Order of two Bloch levels at M in a hexagonal lattice with space group P3̄1c

A particle in the infinite continuum has H = −∇² + V, with

V = 1.5 C₁
C₁ = cos(3x − 2y + z) − cos(3x − y + z) − cos(2x − 3y − z) + cos(2x + y − z) + cos(x − 3y − z) − cos(x + 2y − z)

The coordinates are the phases bᵢ·r of the cell's reciprocal basis, so ∇² = ∂x² + ∂x∂y + ∂y² + 1.5∂z², with energies in units of ħ²b₁²/2m. Reciprocal vectors G = (h, j, l) have integer entries, and |G|² = h² + hj + j² + 1.5l².

At Bloch vector k = (1/2, 0, 0), sector A is even under (x, y, z) → (−x, −x + y, z + π) and (−x, −y, −z). Sector B is odd under (−x, −x + y, z + π) and (−x, −y, −z). Bound their lowest levels, E_A and E_B, and Δ = E_B − E_A.

Bounds and percentage ranges are rounded outwards (lower limits down, upper ones up). Percentages, and bounds on Δ for this V, come from the printed numbers.

Term by term V ≥ −(1.5×6) = −9, and subdividing the cell proves V ≥ v = −7.8.

Sector A has symmetrized waves of kinetic energy 0.25, 0.75, 1.75, …, of which 17 are needed.

function | kinetic energy t | mean square
f₁ = cos(x/2) | 0.25 | 1/2
f₂ = cos(x/2 − y) | 0.75 | 1/2
f₃ = cos(5x/2 − y + z) − cos(3x/2 + y − z) | 6.25 | 1
f₄ = cos(5x/2 − 2y + z) − cos(x/2 + 2y − z) | 6.75 | 1
f₅ = cos(5x/2 − 3y − z) − cos(x/2 − 3y − z) | 9.25 | 1
f₆ = cos(3x/2 − 2y + 2z) + cos(x/2 − 2y + 2z) | 9.25 | 1
f₇ = cos(7x/2 − 2y + z) − cos(3x/2 + 2y − z) | 10.75 | 1
f₈ = cos(7x/2 − y + z) − cos(5x/2 + y − z) | 11.25 | 1
f₉ = cos(5x/2 − 2y − 2z) + cos(x/2 + 2y + 2z) | 11.25 | 1
f₁₀ = cos(3x/2 − 3y + 2z) | 12.75 | 1/2
f₁₁ = cos(7x/2 − 4y) + cos(x/2 − 4y) | 14.25 | 1
f₁₂ = cos(7x/2 − 2y − 2z) + cos(3x/2 + 2y + 2z) | 15.25 | 1
f₁₃ = cos(9x/2 − y) + cos(7x/2 + y) | 16.75 | 1
f₁₄ = cos(9x/2 − 4y) + cos(x/2 + 4y) | 18.25 | 1
f₁₅ = cos(9x/2) | 20.25 | 1/2
f₁₆ = cos(11x/2 − 3y + 2z) + cos(5x/2 + 3y − 2z) | 28.75 | 1
f₁₇ = cos(11x/2 − 2y + 2z) + cos(7x/2 + 2y − 2z) | 29.25 | 1

C₁f₁ = −(1/2) f₃ + (1/2) f₄ − (1/2) f₅ + (1/2) f₇ − (1/2) f₈
Vf₁ = −0.75 f₃ + 0.75 f₄ − 0.75 f₅ + 0.75 f₇ − 0.75 f₈
C₁f₃ = −f₁ + f₂ + (1/2) f₆ − (1/2) f₉ − f₁₀ + (1/2) f₁₁ + (1/2) f₁₂ − (1/2) f₁₃ − (1/2) f₁₄ + f₁₅ + (1/2) f₁₆ − (1/2) f₁₇
Vf₃ = −1.5 f₁ + 1.5 f₂ + 0.75 f₆ − 0.75 f₉ − 1.5 f₁₀ + 0.75 f₁₁ + 0.75 f₁₂ − 0.75 f₁₃ − 0.75 f₁₄ + 1.5 f₁₅ + 0.75 f₁₆ − 0.75 f₁₇

So f₁ has energy θ = 0.25, and squared couplings (after normalization) w₃ = 0.75²×2 = 1.125, w₄ = 0.75²×2 = 1.125, w₅ = 0.75²×2 = 1.125, w₇ = 0.75²×2 = 1.125 and w₈ = 0.75²×2 = 1.125. Orthogonal to f₁ and f₃, H ≥ t + v ≥ 0.75 − 7.8 = −7.05. So E = −7.14 is a lower bound if the Schur complement of H − E on f₁ and f₃ is nonnegative. Each other function lowers that by at most the product of its couplings over t + v − E, which leaves 1/2 × [[a, b], [b, c]], with
a = 7.39 − 1.125/6.09 − 1.125/8.59 − 1.125/10.09 − 1.125/10.59 ≥ 6.856
c = 26.78 − 2.25/0.09 − 1.125/8.59 − 1.125/10.59 − 2.25/12.09 − 1.125/13.59 − 1.125/14.59 − 1.125/16.09 − 1.125/17.59 − 2.25/19.59 − 1.125/28.09 − 1.125/28.59 ≥ 0.868
b = −1.5
As a > 0 and ac ≥ b², E_A ≥ −7.14. From above, f₁ + u f₃ has energy (0.25 − 3 u + 12.5 u²)/(1 + 2 u²), and u = 0.12 gives E_A ≤ 0.07.

Sector B starts at t = 0.25, 1.75, 1.75, …, of which twelve are needed.

function | t | mean square
g₁ = sin(x/2) | 0.25 | 1/2
g₂ = sin(5x/2 − y + z) − sin(3x/2 + y − z) | 6.25 | 1
g₃ = sin(5x/2 − 2y + z) − sin(x/2 + 2y − z) | 6.75 | 1
g₄ = sin(3x/2 − 3y − z) | 8.25 | 1/2
g₅ = sin(5x/2 − 3y − z) + sin(x/2 − 3y − z) | 9.25 | 1
g₆ = sin(7x/2 − 2y + z) − sin(3x/2 + 2y − z) | 10.75 | 1
g₇ = sin(5x/2 − y − 2z) + sin(3x/2 + y + 2z) | 10.75 | 1
g₈ = sin(7x/2 − y + z) − sin(5x/2 + y − z) | 11.25 | 1
g₉ = sin(7x/2 − 2y − 2z) + sin(3x/2 + 2y + 2z) | 15.25 | 1
g₁₀ = sin(9x/2 − 4y) + sin(x/2 + 4y) | 18.25 | 1
g₁₁ = sin(9x/2 − 5y) − sin(x/2 − 5y) | 22.75 | 1
g₁₂ = sin(7x/2 − 6y − 2z) − sin(5x/2 − 6y − 2z) | 33.25 | 1

C₁g₁ = (1/2) g₂ − (1/2) g₃ + g₄ − (1/2) g₅ + (1/2) g₆ − (1/2) g₈
Vg₁ = 0.75 g₂ − 0.75 g₃ + 1.5 g₄ − 0.75 g₅ + 0.75 g₆ − 0.75 g₈
C₁g₄ = g₁ − (1/2) g₇ + (1/2) g₉ − (1/2) g₁₀ + (1/2) g₁₁ − (1/2) g₁₂
Vg₄ = 1.5 g₁ − 0.75 g₇ + 0.75 g₉ − 0.75 g₁₀ + 0.75 g₁₁ − 0.75 g₁₂

Here θ = 0.25, and w₂ = 0.75²×2 = 1.125, w₃ = 0.75²×2 = 1.125, w₄ = 1.5² = 2.25, w₅ = 0.75²×2 = 1.125, w₆ = 0.75²×2 = 1.125 and w₈ = 0.75²×2 = 1.125. Keeping g₁ and g₄, with E = −6.06 below 1.75 − 7.8:
a = 6.31 − 1.125/4.51 − 1.125/5.01 − 1.125/7.51 − 1.125/9.01 − 1.125/9.51 ≥ 5.443
c = 14.31 − 1.125/9.01 − 1.125/13.51 − 1.125/16.51 − 1.125/21.01 − 1.125/31.51 ≥ 13.944
b = 1.5
As a > 0 and ac ≥ b², E_B ≥ −6.06. From above, g₁ + u g₄ has energy (0.25 + 3 u + 8.25 u²)/(1 + u²), and u = −0.18 gives E_B ≤ −0.02.

So far −6.13 ≤ Δ ≤ 7.12, which leaves the order open. Now let P project on a sector's n functions of least kinetic energy, listed above or not. Ritz's upper bound ignores the rest. Schur's lower bound keeps the couplings to them, but lowers V to −7.8 among them. Aronszajn's lowers W = V + 7.8 ≥ 0 to WP(PWP)⁻¹PW, and also bounds the second level, which Temple's inequality needs.

sector | n | Ritz (upper) | Schur | Aronszajn | Temple | (upper − best lower)/splitting | time
A | 1 | 0.25 | −7.06 | −7.06 | no bound | 6530% | 4 ms
A | 4 | 0.25 | −5.56 | −5.56 | no bound | 5190% | 4 ms
A | 9 | 0.25 | −3.59 | −3.27 | no bound | 3144% | 6 ms
A | 22 | −0.15 | −1.55 | −1.29 | no bound | 1018% | 9 ms
A | 49 | −0.54 | −0.67 | −0.66 | −3.67 | 107% | 16 ms
A | 109 | −0.597 | −0.614 | −0.614 | −1.337 | 15% | 51 ms
A | 222 | −0.6081 | −0.6101 | −0.6100 | −0.7287 | 1.7% | 0.2 s
B | 1 | 0.25 | −6.06 | −6.06 | no bound | 5636% | 4 ms
B | 3 | 0.25 | −5.56 | −5.56 | no bound | 5190% | 4 ms
B | 9 | 0.25 | −4.26 | −4.09 | no bound | 3877% | 6 ms
B | 20 | −0.10 | −1.87 | −1.62 | no bound | 1358% | 8 ms
B | 47 | −0.672 | −0.757 | −0.747 | −1.833 | 67% | 17 ms
B | 106 | −0.705 | −0.728 | −0.727 | −1.140 | 20% | 47 ms
B | 221 | −0.7203 | −0.7217 | −0.7217 | −0.7637 | 1.3% | 0.2 s

Hence −0.1136 ≤ Δ ≤ −0.1103, and B is lower. The table's percentages take the splitting as 0.11195. Among all the levels at this k (uncertified), E_A is band 2 and E_B is band 1.

First-order perturbation theory gives Δ = 0, missing the splitting. Second order gives 0.25 − 1.125/6 − 1.125/6.5 − 1.125/9 − 1.125/10.5 − 1.125/11 ≈ −0.4450 for A, which is provably too high, by 143% to 150% of |Δ|. For B it gives 0.25 − 1.125/6 − 1.125/6.5 − 2.25/8 − 1.125/9 − 1.125/10.5 − 1.125/11 ≈ −0.7262, which is provably too low, by 3.9% to 5.4% of |Δ|.

With λV in place of V, the two unrounded second-order sums predict Δ ≈ −0.2813 λ².

λ | predicted | certified Δ
−1 | −0.281 | [−0.114, −0.110]
0.25 | −0.0176 | [−0.0168, −0.0167]
0.5 | −0.0703 | [−0.0578, −0.0575]
1 | −0.281 | [−0.114, −0.110]
2 | −1.13 | [−0.058, 0.023]
4 | −4.50 | [−0.7, 0.7]